Partition function of an Ising antiferromagnet on a 3×3 square grid

Spins σ = ±1 on sites a to i have H = −ΣJσσ′ over 12 bonds.
J = −1: ad, bc, be, cf, dg, ef, eh, fi, hi
J = −2: ab, de, gh
Bound ln Z at kT = 2.

Bounds are rounded outwards (lower ones down, upper ones up), and the gaps between them come from the printed numbers.

As a trial state, keep only the tree ab, be, cf, de, ef, eh, gh, hi. Correlations multiply along it, with t₁ = tanh(1/2) = 0.4621 and t₂ = tanh(1) = 0.7616, so the other bonds' J⟨σσ⟩ are: ad via be, t₁t₂²; bc via ef, t₁³; dg via eh, t₁t₂²; fi via eh, t₁³. Gibbs–Bogoliubov adds (2t₁³ + 2t₁t₂²)/T to 9 ln 2 + 3 ln cosh(1) + 5 ln cosh(1/2), so ln Z ≥ 8.506. Retuning the tree's correlations gives 8.816, with eh moving most, to −0.83.

If a random tree contains each bond with probability ρ, then H is the mean of tree models with couplings J/ρ, and convexity bounds ln Z from above. With the two trees
ab, ad, bc, de, dg, ef, gh, hi
ab, be, cf, de, eh, fi, gh, hi
equally likely, ln Z ≤ 9 ln 2 + 7 ln cosh(1) + ln cosh(1/2) ≤ 9.395. Weighting all spanning trees by Π|J| makes ρ = |J| times the effective resistance: 229/429 on be, eh; 19/33 on ef; 265/429 on ad, dg; 23/33 on de; 301/429 on bc, cf, fi, hi; 347/429 on ab, gh. That gives 9.437.

Any n sites can hold Σρ ≤ n − 1, and within that limit the best ρ evens out |J|/ρ. Taking the densest part each time, and then contracting it, gives the bonds among a, b, d, e, g, h, with Σ|J| = 10 for five tree bonds; then bc, cf, ef, fi, hi, with Σ|J| = 5 for three tree bonds. So ln Z ≤ 9 ln 2 + 5 ln cosh(1) + 3 ln cosh(5/6) ≤ 9.347, whatever the signs.

Splitting Z by the relative signs of some spins merges them into one, which feels the sum of their fields. Each line bounds one branch's ln Z with its own best ρ, after any constant ΣJσσ′/T among the merged spins.
c = e: field −2b − 2d − 2f − h; 8 ln 2 + 3 ln cosh(7/6) + 4 ln cosh(1) ≤ 8.979
c = −e: field 2d + h; 8 ln 2 + 4 ln cosh(1) + 3 ln cosh(1/2) ≤ 7.641
c = e = g: field −2b − 3d − 2f − 3h; 7 ln 2 + 2 ln cosh(3/2) + 2 ln cosh(5/4) + 2 ln cosh(1) ≤ 8.702
c = e = −g: field −2b − d − 2f + h; 7 ln 2 + 4 ln cosh(1) + 2 ln cosh(3/4) ≤ 7.104
c = −e = g: field d − h; 7 ln 2 + ln cosh(1) + 5 ln cosh(1/2) ≤ 5.887
c = −e = −g: field 3d + 3h; 7 ln 2 + 2 ln cosh(3/2) + ln cosh(1) + 3 ln cosh(1/2) ≤ 7.358
c = e = g = i: field −2b − 3d − 3f − 4h; 6 ln 2 + ln cosh(2) + 2 ln cosh(3/2) + 2 ln cosh(5/4) ≤ 8.4663
c = e = g = −i: field −2b − 3d − f − 2h; 6 ln 2 + ln cosh(3/2) + 2 ln cosh(5/4) + ln cosh(1) + ln cosh(1/2) ≤ 6.8398
c = e = −g = i: field −2b − d − 3f; 6 ln 2 + ln cosh(3/2) + 3 ln cosh(1) ≤ 6.3157
c = e = −g = −i: field −2b − d − f + 2h; 6 ln 2 + 4 ln cosh(1) + ln cosh(1/2) ≤ 6.0142
c = −e = g = i: field d − f − 2h; 6 ln 2 + 2 ln cosh(1) + 3 ln cosh(1/2) ≤ 5.3868
c = −e = g = −i: field d + f; 6 ln 2 + ln cosh(1) + 3 ln cosh(1/2) ≤ 4.9531
c = −e = −g = i: field 3d − f + 2h; 6 ln 2 + ln cosh(3/2) + 2 ln cosh(1) + 2 ln cosh(1/2) ≤ 6.1222
c = −e = −g = −i: field 3d + f + 4h; 6 ln 2 + ln cosh(2) + ln cosh(3/2) + ln cosh(1) + 2 ln cosh(1/2) ≤ 7.0134
The table sums Z over these branches and those of further splits, giving each its own retuned tree for the lower bound. The spins are picked greedily for the upper bound, in an untimed search. Gaps are relative to ln Z − 9 ln 2, which by enumeration is 2.766.
spins merged | ln Z ≥ | ln Z ≤ | gap | time
ce | 8.921 | 9.212 | 11% | 0.06 s
ceg | 8.958 | 9.123 | 6.0% | 0.06 s
cegi | 8.989 | 9.057 | 2.5% | 0.1 s
cegia | 9.004 | 9.005 | 0.036% | 0.03 s

Of four rings of 4 bonds, none is frustrated. Enumeration gives the levels −15 (×2), −11 (×4), −9 (×20), −7 (×20), … and ln Z = 9.004. Bethe's choice ρ = 1 gives 8.621, which the bounds already show to be too low. At other temperatures, without branching, ln Z is bounded as follows.
T | tree ≥ | exact | reweighted ≤
8 | 6.37 | 6.40 | 6.46
4 | 6.79 | 6.91 | 7.10
1 | 15.74 | 15.76 | 15.89
1/2 | 30.69 | 30.69 | 30.70